The saturation field of the spin-1 XX dimerized J₁–J₂ chain

Each cell n ∈ ℤ has spins aₙ and bₙ of length 1 (ħ = 1), and

H = H₀ − h Sᶻ_total, with H₀ = Σₙ [aˣₙbˣₙ + aʸₙbʸₙ + 2 (bˣₙaˣₙ₊₁ + bʸₙaʸₙ₊₁) + 0.5 (aˣₙaˣₙ₊₁ + aʸₙaʸₙ₊₁ + bˣₙbˣₙ₊₁ + bʸₙbʸₙ₊₁)].

Bracket h_sat, the least h at which the polarized state is a ground state.

Upper bounds are rounded up.

The polarized state has ⟨H₀⟩ = 0 per cell. A magnon (one spin lowered by a step) of momentum k costs an eigenvalue of h + T, where the Hermitian matrix T has

T_aa = cos k, T_bb = cos k, T_ab = 1 + 2 e^(−ik).

With u = cos k, det(h + T) = h² + 2uh + u² − 4u − 5. This is (h − 2)(h + 4) at k = 0 and h(h − 2) at k = π. Over all k, the largest root in h occurs at cos k = −1/4. Below it a magnon lowers the energy, so h_sat ≥ h₁ = 2.25, where det(h + T) = (u + 0.25)².

For each spin let ν = s − Sᶻ and β = S⁺/√(2s). Then, summing the quadratic form over sites, H = const + β†(h + T)β + V, with

V = Σₙ [h ν(aₙ)(ν(aₙ) − 1)/2 + h ν(bₙ)(ν(bₙ) − 1)/2].

Every part is nonnegative at h₁, so h_sat = h₁ exactly.

For comparison, H is the sum of the translates of

K = aˣ₂bˣ₂ + aʸ₂bʸ₂ + bˣ₁aˣ₂ + bʸ₁aʸ₂ + bˣ₂aˣ₃ + bʸ₂aʸ₃ + (1/2) (aˣ₂aˣ₃ + aʸ₂aʸ₃ + bˣ₁bˣ₂ + bʸ₁bʸ₂) − h[(1/2) (aᶻ₂ + aᶻ₃ + bᶻ₁ + bᶻ₂)],

whose polarized state lies below all its states with 1, 2, 3 and 4 magnons beyond h ≈ 2.4142, 2.141, 1.743 and 1.429 respectively (no larger number needs more than the highest of these), so h_sat ≤ 2.415. Adding to K the best terms that cancel between translates gives 2.25001.

With coupling g on aˣₙaˣₙ₊₁ + aʸₙaʸₙ₊₁ + bˣₙbˣₙ₊₁ + bʸₙbʸₙ₊₁, the cluster b₁…a₄ confirms each h₁ as h_sat to 0.00001:

g | h₁ | reached at
−0.5 | 4 | k = 0
0.25 | 2.5 | k = 0
0.75 | 61/24 ≈ 2.5417 | cos k = −29/36
1 | 3 | k = π
1.5 | 4 | k = π
2 | 5 | k = π